Two qubits with XY exchange, and one mode with tilted coupling

With Pauli matrices X, Y, Z and an untruncated oscillator a, in units of a's quantum,
H = 0.5Z₁ + Z₂ + X₁X₂ + Y₁Y₂ + a†a + (0.5X₁ + 0.25(Z₁ + X₂) + 0.125Z₂)(a + a†).
Bound the ground energy E from below, by sums of squares and by constraints on the ground state's moments.

Bounds are rounded outwards (lower ones down, upper ones up). Gaps and percentages come from the printed numbers.

H is real. A Ritz state with up to 8 quanta gives E ≤ −2.11842549, which is S ≈ 0.0569 below the uncoupled level at −2.06155. Dropping the square A†A with A = 0.5X₁ + 0.25(Z₁ + X₂) + 0.125Z₂ + a leaves −0.390625 + 0.5Z₁ + Z₂ + 0.75X₁X₂ − 0.125(X₁Z₂ + Z₁X₂) + Y₁Y₂ − 0.0625Z₁Z₂, so E ≥ −2.1514, a gap of 0.58 S.

Any other squares A†A may be dropped too, if what remains acts on the qubits alone. Letting A combine a, a† and qubit operators of the same symmetry gives −2.11869, closing 99% of that gap. Further terms in A, the best pair first, with the runners-up in brackets:
Z₁a and Z₁a†: −2.118521, 99.7% closed (in their place, the pair with Z₁Z₂a would reach about −2.118535 and that with Y₁Y₂a −2.118554).

Allowing every A that is linear in the oscillator is the same as minimizing ⟨H⟩ over moments of degree 2 with all ⟨A†A⟩ ≥ 0, and gives −2.11842582. An eigenstate also has ⟨[H, O]⟩ = 0.
A ground state has ⟨O†[H, O]⟩ ≥ 0 as well, since O cannot lower its energy. One case limits the fourth moment:
O = a²: ⟨X₁a†²a + 0.5(Z₁a†²a + X₂a†²a) + 0.25Z₂a†²a + 2a†²a²⟩ ≤ 0.

In the table O runs over the products whose commutator fits the degree, and ⟨Oᵢ†[H, Oⱼ]⟩ is a positive matrix.
constraints | moments | lower bound | gap/S | time
degree 2: squares | 51 | −2.11842582 | 5.8e-6 | 10 ms
and [H, O] | 51 | −2.11842569 | 3.5e-6 | 10 ms
and O†[H, O] | 51 | −2.11842569 | 3.5e-6 | 30 ms
degree 4: squares alone | 125 | −2.11842582 | 5.8e-6 | 20 ms
and O†[H, O] for O = a² | 125 | −2.11842570 | 3.7e-6 | 30 ms
and [H, O] | 125 | −2.11842559 | 1.8e-6 | 40 ms
and O†[H, O] | 125 | −2.11842550* | 1.8e-7 | 0.1 s
*Proved, but the solver was too inaccurate to tell whether these constraints give more.
Squares of degree 4 alone gain nothing, as their quartic terms cannot cancel. The solver's residuals are bounded with the ground state's ‖aᵏψ‖ ≤ 1.125ᵏ, which follows from taking those powers for O. Maximizing ⟨H⟩ under the last row's constraints gives E ≤ −2.1184254 with no trial state.

With ⟨H⟩ held below the Ritz bound, the sixth row encloses these moments of the equal mixture of ground states:
moment | first row's optimum (uncertified) | proved
⟨Z₁⟩ | 0.201 | [0.2014, 0.2015]
⟨Z₂⟩ | −0.342 | [−0.3417, −0.3416]
⟨X₁X₂⟩ | −0.894 | [−0.8943, −0.8942]
⟨Y₁Y₂⟩ | −0.880 | [−0.8802, −0.8801]
⟨X₁a⟩ | −0.200 | [−0.2002, −0.2001]
⟨Z₁a⟩ | −0.047 | [−0.0475, −0.0474]
⟨X₂a⟩ | 0.144 | [0.1437, 0.1438]
⟨Z₂a⟩ | −0.051 | [−0.0515, −0.0514]
⟨a²⟩ | 0.082 | [0.0824, 0.0825]